A two-electron Si quantum dot in a magnetic field

Two electrons move in a continuous plane with ħω₀ = 10 meV of parabolic confinement and a perpendicular field of 10 T. Si is modelled by one band with m* = 0.19, dielectric constant 11.7 and |g*| = 2, taking 1 hartree = 27211.4 meV and μ_B = 0.057884 meV/T as exact. Is the ground state a singlet or a triplet?

Bounds on ε, on energies and on the fields at which levels change order are rounded outwards (lower ones down, upper ones up). Percentages come from the printed bounds.

In meV, ½ħω_c = 0.057884 × 10/0.19 = 3.0465263, ħω = √(10² + 3.0465263²) = 10.453771, and the effective hartree is 27211.4 × 0.19/11.7² = 37.768763. So the relative motion is p² + r²/4 + λ/r with λ = √(37.768763/10.453771) = 1.9007714. If λ/r raises its lowest level of angular momentum m by ε, the energy is 10.453771(2 + m + ε) − 3.0465263m, less 2 × 0.057884 × 10 = 1.157680 for the triplets of odd m. Only m ≥ 0 can win.

In the free state, Bazley gives ε ≥ min(λ/⟨r⟩, 2), and first order ε ≤ λ⟨r⟩/(2m + 1). The tangent 1/r ≥ 3/2a − r²/2a³ leaves an oscillator.
m | ⟨r⟩ | Bazley | a | tangent | first order
0 | √(π/2) | 1.516 | 1.8 | 1.5840 + 1(√0.3482 − 1), so 1.174 | 2.383
1 | (3/2)√(π/2) | 1.011 | 2.2 | 1.2960 + 2(√0.6430 − 1), so 0.899 | 1.192
2 | (15/8)√(π/2) | 0.808 | 2.6 | 1.0966 + 3(√0.7837 − 1), so 0.752 | 0.894

Now let f be that state times n powers of r. Rayleigh–Ritz gives upper bounds, and the inner projection λ/r ≥ λ|g⟩⟨g|r|g⟩⁻¹⟨g|, on the functions g = (free Hamiltonian − energy)f, gives lower ones.
m | at λ = 0 | simple bounds | n = 8
0 | 20.908 | [36.755, 45.819] | [38.21828, 38.21829]
1 | 27.157 | [37.725, 39.619] | [38.54756, 38.54757]
2 | 35.722 | [44.168, 45.068] | [44.67104, 44.67105]
The tangent at a = 2.9 puts m = 3 above 48.852 even with the Zeeman term, and rises by about 6.6 for each further m. So the ground state is the m = 0 singlet, with the m = 1 triplet 0.32927 to 0.32929 meV higher. Of the listed m, the simple bounds would leave m = 0 and 1 open.

The first five m have these energies at other fields, where a higher m may lie lower.
B (T) | ħω | λ | m = 0 | m = 1 | m = 2 | m = 3 | m = 4
0 | √(100 + 0²) = 10.00 | 1.943 | [36.838, 36.839] | [41.120, 41.121] | [48.744, 48.745] | [57.412, 57.413] | [66.540, 66.541]
2.5 | √(100 + 0.7616²) = 10.03 | 1.941 | [36.926, 36.927] | [40.173, 40.174] | [47.350, 47.351] | [54.994, 54.995] | [63.676, 63.677]
5 | √(100 + 1.523²) = 10.12 | 1.932 | [37.190, 37.191] | [39.433, 39.434] | [46.211, 46.212] | [52.884, 52.885] | [61.177, 61.178]
15 | √(100 + 4.5698²) = 10.995 | 1.853 | [39.852, 39.853] | [38.382, 38.383] | [44.025, 44.026] | [47.309, 47.310] | [54.552, 54.553]
20 | √(100 + 6.093²) = 11.71 | 1.796 | [41.995, 41.996] | [38.830, 38.831] | [44.146, 44.147] | [45.992, 45.993] | [52.974, 52.975]
30 | √(100 + 9.140²) = 13.55 | 1.670 | [47.423, 47.424] | [41.124, 41.125] | [46.148, 46.149] | [45.504, 45.505] | [52.357, 52.358]

These selected pairs of levels provably change order:
m | n | between (T) | width/upper end | time
0 and 1 | 2 | 10.59 and 11.19 | 5.4% | 0.33 s
0 and 1 | 3 | 10.8916 and 10.8957 | 0.038% | 0.23 s
0 and 1 | 4 | 10.89252 and 10.89266 | 0.0013% | 0.21 s
0 and 1 | 6 | 10.89254 and 10.89255 | 9.2×10⁻⁵% | 0.20 s
1 and 3 | 8 | 55.29119 and 55.29120 | 1.8×10⁻⁵% | 0.25 s